Local-energy lower bounds in the singlet M = 0⁻ sector of charges −1, −1, +3 with masses 1, 1, 8 in a plane

Particles 1, 2 and 3 have charges −1, −1, +3 and masses 1, 1, 8, and move in a continuous plane, with 1/r potentials. The first two are identical, with spin ½. With ħ = 1,
H = p₁²/2 + p₂²/2 + p₃²/16 − 3/r₁ − 3/r₂ + 1/r₁₂,
where r₁ and r₂ are measured from particle 3 and p₃ = −p₁ − p₂.
The singlet M = 0⁻ sector has angular momentum 0, odd parity under reflection and symmetry in the positions of 1 and 2. It has no s orbitals, so its continuum starts at E∞ = −16/9, the 2p energy of the pair (1, 3), whose reduced mass is 8/9. Bound the bottom E₁ of its spectrum from below without knowing any higher level, with gaps relative to the binding energy B = E∞ − E₁.

Bounds and the final range are rounded outwards (lower ends down, upper ends up). Gaps come from the printed numbers.

Barta's inequality. Every function of the sector is A times a function of r₁, r₂, r₁₂, with A = x₁y₂ − y₁x₂. Exchange symmetry forces a node on r₁ = r₂. Take φ = N exp(−S) with N = A(r₂² − r₁²), which needn't be normalizable. Writing ψ = φf gives ⟨H⟩ = ∫ |φ|² Σᵢ|∇ᵢf|²/(2mᵢ) + ⟨Hφ/φ⟩, so E₁ is at least the infimum of the local energy Hφ/φ = V + Σᵢ(ΔᵢS − |∇ᵢS|² + 2∇ᵢS·∇ᵢN/N)/(2mᵢ), as the kinetic energy annihilates N. The poles of the potential V cancel if S's slope in each distance is exactly that pair's reduced mass times its attraction, divided by ½ (in a plane) plus the order of N's zero where that pair meets, here (8/9) × 3/1.5 and −0.5 × 1/2.5. That gives S₀ = (16/9)r₁ + (16/9)r₂ − 0.2r₁₂ and, with θᵢ the angle at particle i,
Hφ/φ = −809/225 + (16/45) cos θ₁ + (16/45) cos θ₂ − (32/81) cos θ₃ + (4 + (4/9) cos θ₃)/(r₁ + r₂),
whose last term is positive and vanishes far out. The rest is least on a straight line, since a stationary triangle would need all three cosines' coefficients to share a strict sign. With particle 1, 2 or 3 in the middle it is −8081/2025, −8081/2025 or −5041/2025, so E₁ ≥ −8081/2025. Dropping the repulsion and p₃² gives −2.72, which is better. From above, 142 Hylleraas terms give E₁ ≤ −2.129012, which sets the scale B ≈ 0.3512.

Cubic corrections. Take S = S₀ + P/(ℓ² + r₁² + r₂²) with ℓ = 10, where the cubic P leaves those slopes unchanged wherever two particles meet. Hφ/φ is concave in P, so the best P solves a convex problem. Its terms were dropped one at a time, always the one least missed on a sample of triangles. The table admits them in the reverse order, and gives the best bound so far:
term added | E₁ ≥ | gap/B
(r₁³ + r₂³) | −3.17 | 3.0
(r₁ + r₂)(r₁r₂ − r₁₂²) | −2.851 | 2.1
r₁₂² | −2.618 | 1.4
r₁₂³ | −2.393 | 0.75
(r₁² + r₂²) | −2.333 | 0.58
[r₁r₂(r₁ + r₂ − r₁₂) + r₁₂(r₁² + r₂²)/2] | −2.322 | 0.55
With all the terms, ℓ = 0.8 gives −2.607, ℓ = 2 gives −2.521 and ℓ = 4 gives −2.414.

Certificates. Clearing denominators turns Hφ/φ − E into a polynomial of degree 12, and its Bernstein coefficients are checked to be nonnegative on boxes of size and shape that cover all triangles, however large. With P's coefficients rounded, which can cost a little,
P = −1.2(r₁³ + r₂³) proves E₁ ≥ −3.17;
P = 2.7r₁₂² − 1.2(r₁³ + r₂³) − 0.088(r₁ + r₂)(r₁r₂ − r₁₂²) proves E₁ ≥ −2.643;
P = −5.68(r₁² + r₂²) + 2.99r₁₂² − 1.23(r₁³ + r₂³) − 0.2r₁₂³ − 0.324(r₁ + r₂)(r₁r₂ − r₁₂²) proves E₁ ≥ −2.335. On a few triangles, the local energy of S₀ compares as follows with that for the last P, whose three parts use the unrounded slopes:
r₁, r₂, r₁₂ | Hφ/φ for S₀ | S's three slopes | V | terms linear in S | quadratic term | Hφ/φ
3, 6, 9 | −2.09 | 1.41, 0.629, 0.198 | −1.39 | 0.80 | −1.68 | −2.27
3, 15, 12 | −3.74 | 1.67, 0.130, 0.175 | −1.117 | 0.993 | −1.369 | −1.493
3, 15, 18 | −2.29 | 1.80, 0.0984, 0.169 | −1.14 | 0.99 | −2.17 | −2.32
9, 12, 15 | −2.91 | 1.01, 0.448, 0.289 | −0.52 | 0.12 | −1.04 | −1.44
12, 15, 3 | −3.83 | 1.03, 0.645, −0.0613 | −0.12 | 0.05 | −0.94 | −1.01
18, 24, 30 | −3.00 | 1.13, 0.517, 0.256 | −0.258 | 0.061 | −1.207 | −1.404

What holds the cubic bound down at ℓ = 10. The dual optimum (uncertified) is a distribution over the triangles where Hφ/φ is least, here with r₁ ≤ r₂. Each row merges nearby triangles and shows the heaviest:
weight | r₁, r₂, r₁₂
44% | 0.47, 3.27, 2.80 (flat)
26% | 2.86, 2.86, 5.72 (flat)
12% | infinitely large, as ≈ 0 : 1.00 : 1.00 (flat)
12% | 22.8, 88.5, 100.0
6% | 2.5, 11.1, 13.6 (flat)
< 1% | all others

Higher degrees. Take S = S₀ + P/(ℓ² + r₁² + r₂²)ⁿ, with P of degree 2n + 1 and ℓ from a coarse scan:
n | coefficients | ℓ | E₁ ≥ | gap/B | seconds
1 | 6 | 10 | −2.322 | 0.55 | 0.5
2 | 23 | 10 | −2.1459 | 0.048 | 4
3 | 55 | 7 | −2.13116 | 0.0061 | 10
4 | 106 | 4 | −2.129409 | 0.0011 | 60
So −2.129409 ≤ E₁ ≤ −2.129012. The binding energy lies between 0.351234 and 0.351632.